Intermediate Hamiltonians for a well behind a barrier

In the continuum in three dimensions, H = −∇² + V(r) (ħ = 1, mass ½), with V(r) = 4(r² − 2)e^(−r²/2). Bound the lowest level E with ℓ = 0, by splitting off a solvable Coulomb Hamiltonian H₀ and projecting the rest on N functions. Errors, in brackets, are relative to the binding energy.

Bounds are rounded outwards (lower ones down, upper ones up), and the Sturmians' κ and Z in the safe direction. Errors come from the printed numbers.

Write H = H₀ + W with W > 0. By Cauchy–Schwarz, W ≥ Σ|i⟩(B⁻¹)ᵢⱼ⟨j| for any N functions, where Bᵢⱼ = ⟨i|1/W|j⟩. Bazley takes H₀'s lowest eigenstates, so the levels are bounded below by those of an N×N matrix, but capped at the first level of H₀ that is left out. Ritz's upper bound uses ⟨i|W|j⟩ in place of B⁻¹. Integrals and eigenvalues are enclosed in interval arithmetic, and errors are measured from the middle of a validated node count's interval. The tables give that matrix's lowest eigenvalue, the cap, and the resulting bounds.

For ℓ = 0, −1.11802 < E < −1.11801. The base potential −3.4/r leaves W = 3.4/r + (4r² − 8)e^(−0.5r²). H₀'s levels begin −2.89, −0.7225 and −289/900, and its first two reduced radial functions are r e^(−17r/10) and (1 − 17r/20)r e^(−17r/20). In the first, ⟨1/W⟩ ≈ 2.01947, whose inverse 0.495179 replaces ⟨W⟩ ≈ 2.06921. For N = 2, with normalized functions, B ≈ [[2.019471, 0.3893457], [0.3893457, 1.055182]] and B⁻¹ ≈ [[0.533103, −0.196707], [−0.196707, 1.02029]].
N | matrix's lowest | cap | lower | Ritz
1 | −2.395 | −0.7225 | −2.40 (115%) | −0.82 (27%)
2 | −2.371 | −289/900 | −2.38 (113%) | −0.82 (27%)
3 | −2.364 | −0.180625 | −2.37 (112%) | −0.82 (27%)
4 | −2.361 | −0.1156 | −2.37 (112%) | −0.82 (27%)
6 | −2.358 | −289/4900 | −2.36 (111%) | −0.82 (27%)

The deeper base −15/r, tuned for N = 6, has the levels −56.25, −225/16 and −6.25. In its lowest state, ⟨1/W⟩ ≈ 0.0152834, whose inverse 65.4305 replaces ⟨W⟩ ≈ 104.906. For N = 2, with normalized functions, B ≈ [[0.0152834, −0.00645655], [−0.00645655, 0.0633753]] and B⁻¹ ≈ [[68.3732, 6.96572], [6.96572, 16.4887]].
N | matrix's lowest | cap | lower | Ritz
1 | 9.18 | −225/16 | −14.1 (1160%) | 48.7 (4460%)
2 | −1.2123 | −6.25 | −6.25 (459%) | −0.80 (28%)
3 | −1.285 | −225/64 | −3.52 (215%) | −1.01 (9.7%)
4 | −1.285 | −9/4 | −2.25 (101%) | −1.018 (8.9%)
6 | −1.285 | −225/196 | −1.29 (15%) | −1.019 (8.9%)
The cap sets the lower bound on E at N = 1, 2, 3 and 4.

Bound Coulomb states are not complete, but the Sturmians Sₙ, which are r e^(−κr) times Laguerre polynomials orthonormal in the weight 1/r, are. With a base −Z/r, they make H₀ + κ² diagonal, with entries 2κ(n + 1) − Z for n = 0, 1, …. Projecting W on Sₙ/r then proves E ≥ −κ² if that diagonal plus B⁻¹ is positive, and no omitted entry is negative. Any Z ≥ 3.4 keeps W positive, and Z is taken about as large as the omitted entries allow. The Ritz column uses its own κ, at which −κ² is its result. For N = 1, κ = 1.22 and Z = 4.8 give the entries −2.36 and 0.08, and B⁻¹ ≈ 2.36426 lifts the first to 0.0043. For N = 2, κ = 1.126 and Z = 6.7 give the entries −4.448, −2.196 and 0.056. Then B ≈ [[0.2203182, 0.03651986], [0.03651986, 0.1576828]], and the sum [[0.272096, −1.09319], [−1.09319, 4.39903]] has determinant 0.0019.
N | κ | Z | lower | Sturmian Ritz | time
1 | 1.22 | 4.8 | −1.49 (33%) | none found | 50 ms
2 | 1.126 | 6.7 | −1.27 (14%) | −0.91 (19%) | 0.2 s
3 | 1.087 | 8.6 | −1.182 (5.7%) | −0.94 (16%) | 0.3 s
4 | 1.068 | 10.6 | −1.141 (2.1%) | −0.97 (13%) | 0.5 s
6 | 1.0596 | 14 | −1.1228 (0.43%) | −1.097 (1.9%) | 0.8 s
From below, two Sturmians beat the best result with six bound states.